¹⁰⁵Sn in the d5/2–g7/2–s1/2–d3/2–h11/2 shell model with a contact force, spin 1/2

¹⁰⁵Sn is modelled as five neutrons outside an inert ¹⁰⁰Sn core, in the finite basis of the orbits 1d5/2, 0g7/2, 2s1/2, 1d3/2 and 0h11/2 at ε = 0, 0.2, 2.4, 2.6 and 3 MeV. They interact only through the contact force −C b³ δ(r₁ − r₂), for oscillator orbitals of length b, with C = 50 MeV. Bound E, the lowest of the 462 levels with spin I = 1/2 and either parity.

Bounds are rounded outwards (lower ones down, upper ones up). Gaps come from the printed numbers, and each set of other percentages is rounded to sum to 100%, counting any unlisted rest.

Some diagonal elements of the interaction V, in MeV:
d5/2–d5/2, J = 0, 2, 4: −1.75, −0.40, −0.17
d5/2–g7/2, J = 1…6: 0, −0.06, 0, −0.14, 0, −0.37
d5/2–s1/2, J = 2, 3: −0.45, 0
g7/2–g7/2, J = 0, 2, 4, 6: −1.91, −0.46, −0.22, −0.11
g7/2–s1/2, J = 3, 4: 0, −0.20
s1/2–s1/2, J = 0: −1.60
Between J = 0 pairs in d5/2, g7/2, s1/2, d3/2, h11/2, V ≈ [−1.75, −0.91, −0.65, −1.43, −1.05; −0.91, −1.91, −0.46, −0.74, −2.02; −0.65, −0.46, −1.60, −0.53, −0.53; −1.43, −0.74, −0.53, −1.17, −0.86; −1.05, −2.02, −0.53, −0.86, −2.37].

Average over all determinants of (d5/2)⁵. Pair counts times means of the unrounded V are 10·(−0.350) for d5/2–d5/2. With Σε = 0, this centroid, taken without regard to spin, is −3.50.

H is the sum over 10 pairs of V + (ε₁ + ε₂)/4, whose lowest eigenvalues are at least −5.018 (J = 0⁺), −1.366 (J = 2⁺), −1.279 (J = 0⁺) and −0.648 (J = 4⁺). So E ≥ 10·(−5.018) ≥ −50.18. By Sasaki's bound one pair state holds at most (5 − 1)/2 = 2 pairs, so filling the multiplets gives E ≥ 2·(−5.018) + 8·(−1.366) ≥ −20.97.

Minimizing ⟨H⟩ over two-body density matrices that obey necessary conditions gives a lower bound. Coupled to good angular momentum, the matrix has 160 entries, with ⟨I²⟩ = 3/4. D, Q and G require ⟨O†O⟩ ≥ 0 for O = aa, a†a† and a†a, and T1 and T2 require ⟨O†O + OO†⟩ ≥ 0 for a†a†a† and a†a†a, in blocks labelled by the rank and parity of O. Where a row's optimum clearly violates a block not yet imposed, one is named.
conditions | blocks, largest size | E ≥ | gap | violated eigenvalue | time
D | 17, 9 | −35.08 | 520% | G(1⁺): −0.67 | 60 ms
DQ | 34, 9 | −35.08 | 520% | G(1⁺): −0.67 | 0.1 s
DG | 37, 14 | −9.28 | 69% | T2(5/2⁺): −0.022 | 0.2 s
DQG | 54, 14 | −9.28 | 69% | T2(5/2⁺): −0.022 | 0.2 s
+T1 | 81, 37 | −9.28 | 69% | T2(5/2⁺): −0.022 | 1 s
+T2 | 112, 118 | −9.21 | 67% | – | 15 s
From above, diagonalization in the better parity sector (7,451 states, 1 s) gives −5.35. So −9.21 ≤ E ≤ −5.35 MeV, with the lower bound from the +T2 row, whose own certificate isn't printed. Gaps to that upper bound are shares of 5.72 MeV, the depth of V's lowest eigenvalue.

In the trial state, the DQG certificate's squares make up its gap of 3.93 MeV (G 98%, D 2%). Of its 20 G blocks, these matter most. Listed, from unrounded values, are the lowest eigenvalue at the DQ optimum, the MeV lost if the block is dropped, its squares' value in the trial state, and the main transitions in its leading square.
block | eigenvalue | loss | value | transitions
(1⁺) | −0.67 | 2.2 | 1.48 | 22% d3/2→d5/2, 20% d5/2→d5/2, 17% d3/2→d3/2
(3⁺) | −0.67 | 0.69 | 0.86 | 36% h11/2→h11/2, 30% d5/2→d5/2, 7% s1/2→d5/2
(5⁺) | −0.67 | 0.24 | 0.01 | 81% h11/2→h11/2, 6% g7/2→d5/2, 5% g7/2→g7/2
(2⁻) | −0.33 | 0.017 | 0.002 | 87% h11/2→g7/2, 13% g7/2→h11/2
(3⁻) | −0.23 | 0.012 | 0.01 | 64% h11/2→d5/2, 25% h11/2→g7/2, 7% d5/2→h11/2

The orbits' occupations (uncertified), and the number of pairs in the fullest J = 0 state:
optimum | d5/2 | g7/2 | s1/2 | d3/2 | h11/2 | pairs
DQ | 1.33 | 1.58 | 0.38 | 0.64 | 1.07 | 7.41
DQG | 2.06 | 2.08 | 0.11 | 0.26 | 0.49 | 2.11
+T1 | 2.06 | 2.08 | 0.11 | 0.26 | 0.49 | 2.11
+T2 | 2.04 | 2.10 | 0.11 | 0.26 | 0.49 | 2.11
diagonalization | 1.80 | 1.64 | 0.99 | 0.20 | 0.36 | 1.76

With ⟨H⟩ ≤ −5.35 added, the last rung proves that the lowest state has, on average, 0.00 to 4.79 nucleons in d5/2, 0.00 to 4.86 in g7/2, 0.00 to 1.63 in s1/2, 0.00 to 1.95 in d3/2 and 0.00 to 2.44 in h11/2. So d5/2 holds at least 0.21 fewer than the 5 of simple filling.